Bounds from concavity in the Kondo lattice model on the three-leg ladder at n = 1

Spin-½ electrons move on an infinite one-dimensional lattice with sites A, B and C in each cell. Each site i also has a localized spin ½, labelled i′. Each cell's bonds, with the far end's cell offset in brackets, are of three types:
  α (legs): A–A(1), C–C(1)
  β (legs): B–B(1)
  γ (rungs): A–B, B–C
Coordination numbers are 3 for A and C, and 4 for B.

  H = −Σ_bonds t T_ij + Σ_sites J_K S_i·S_i′,

with T_ij = Σ_σ (c†_iσ c_jσ + h.c.) and S_i the spin at i. Here t = 1 and J_K = −2. There is n = 1 electron per site, and e is the ground-state energy per site. What do energy bounds at other values of J_K prove about w = ⟨∂H/∂J_K⟩ per site, in any ground state at J_K = −2?

Bounds on e and w are rounded outwards (lower ones down, upper ones up). Gaps come from the printed numbers.

Here w = (2/3)⟨S_i·S_i′ on A and C⟩ + (1/3)⟨S_i·S_i′ on B⟩, averaged over equivalent terms. The ground state at J_K = −2 is a trial state at any other J_K, so e(J_K) ≤ e(−2) + (J_K + 2)w. A lower bound at a larger J_K therefore limits w from below, and one at a smaller J_K from above.

Lower bounds come from Anderson's argument. In a symmetry-averaged state equivalent terms have equal means, so one cell of H has the same mean as any cluster operator h with the same total coefficient for each type of term. That mean is at least the lowest level of h over all particle numbers, or the sum of these if several clusters share h. The equivalent sites are A ~ C. The coefficients are optimized on the sites A0 B0 A1 (I) and A0 B0 B1 (II), and then on A0 B0 A1 B1 A2, there with T_ij and S_i·S_j allowed on further pairs, in 6 s a point. Sites are named by position, so B1 is site B of cell 1. Upper bounds are from matrix-product states of bond dimension up to 56. The gap between the two is given relative to the energy that the upper bound gains over uncorrelated sites, filled at random so as to minimize just the on-site terms.

At J_K = −2, with sites numbered from 1 as listed, the coefficients on three sites round to
  h on I = −2 T_13 − 1.33 T_12 − 4 S_1·S_1′.
  h on II = −T_23 − 0.67 T_12 − 2 S_2·S_2′.
With 0, 1, 2, … electrons the lowest levels are about 0.00, −2.95, −5.022, −5.022, −5.022, −2.95, 0.00 on I; 0.00, −1.48, −2.516, −2.516, −2.516, −1.48, 0.00 on II. The proved minima give e ≥ [−5.0221 − 2.5165]/3 ≥ −2.513.

At J_K = −4, the coefficients on three sites round to
  h on I = −2 T_13 − 1.33 T_12 − 8 S_1·S_1′.
  h on II = −T_23 − 0.67 T_12 − 4 S_2·S_2′.
The levels are about 0.00, −3.60, −5.478, −5.478, −5.478, −3.60, 0.00 on I; 0.00, −1.80, −2.744, −2.744, −2.744, −1.80, 0.00 on II. The proved minima give e ≥ [−5.4783 − 2.7443]/3 ≥ −2.741.

The table's other lower bounds, including all those on 5 sites, come from separate certificates that are not shown. Unless stated otherwise, what follows uses the better lower bound in each row.
J_K | lower bound, 3 sites | lower bound, 5 sites | upper bound | uncorrelated sites | gap
−8 | −3.354 | −2.905 | – | – | –
−6 | −3.028 | −2.537 | – | – | –
−4 | −2.741 | −2.204 | −1.918 | −1.000 | 31%
−3 | −2.618 | −2.056 | – | – | –
−2 | −2.513 | −1.929 | −1.616 | −0.500 | 28%
−1.5 | −2.471 | −1.875 | – | – | –
−1 | −2.436 | −1.829 | −1.493 | −0.250 | 27%
−0.5 | −2.413 | −1.796 | – | – | –
0 | −2.404 | −1.783 | – | – | –

The chords from J_K = −2 are:
  to −8: w ≤ (−1.616 + 2.905)/6 ≤ 0.215
  to −6: w ≤ (−1.616 + 2.537)/4 ≤ 0.231
  to −4: w ≤ (−1.616 + 2.204)/2 ≤ 0.294
  to −3: w ≤ (−1.616 + 2.056) ≤ 0.440
  to −1.5: w ≥ (−1.875 + 1.616)/0.5 ≥ −0.518
  to −1: w ≥ (−1.829 + 1.616) ≥ −0.213
  to −0.5: w ≥ (−1.796 + 1.616)/1.5 ≥ −0.120
  to 0: w ≥ (−1.783 + 1.616)/2 ≥ −0.084
So −0.084 ≤ w ≤ 0.215, from J_K = 0 and −8. The trial state has 0.134 (uncertified). With three sites the range is −0.394 to 0.290. The short chord to −1.5 is not the best, and over so small a step the gap 0.313 amounts to 0.63 in w.

At J_K = −4 the best chords go to −0.5 and −8: w ≥ (−1.796 + 1.918)/3.5 ≥ 0.034 and w ≤ (−1.918 + 2.905)/4 ≤ 0.247, against 0.165 in the trial state.
At J_K = −1 the best chords go to 0 and −8: w ≥ (−1.783 + 1.493) ≥ −0.290 and w ≤ (−1.493 + 2.905)/7 ≤ 0.202, against 0.111 in the trial state.
These two ranges overlap, so they do not prove that w changes at all. Concavity also fills in the table: e(−1.75) is at least the average of −1.929 and −1.875, so at least −1.902, and at most −1.616 + 0.25 × (0.215) ≤ −1.562.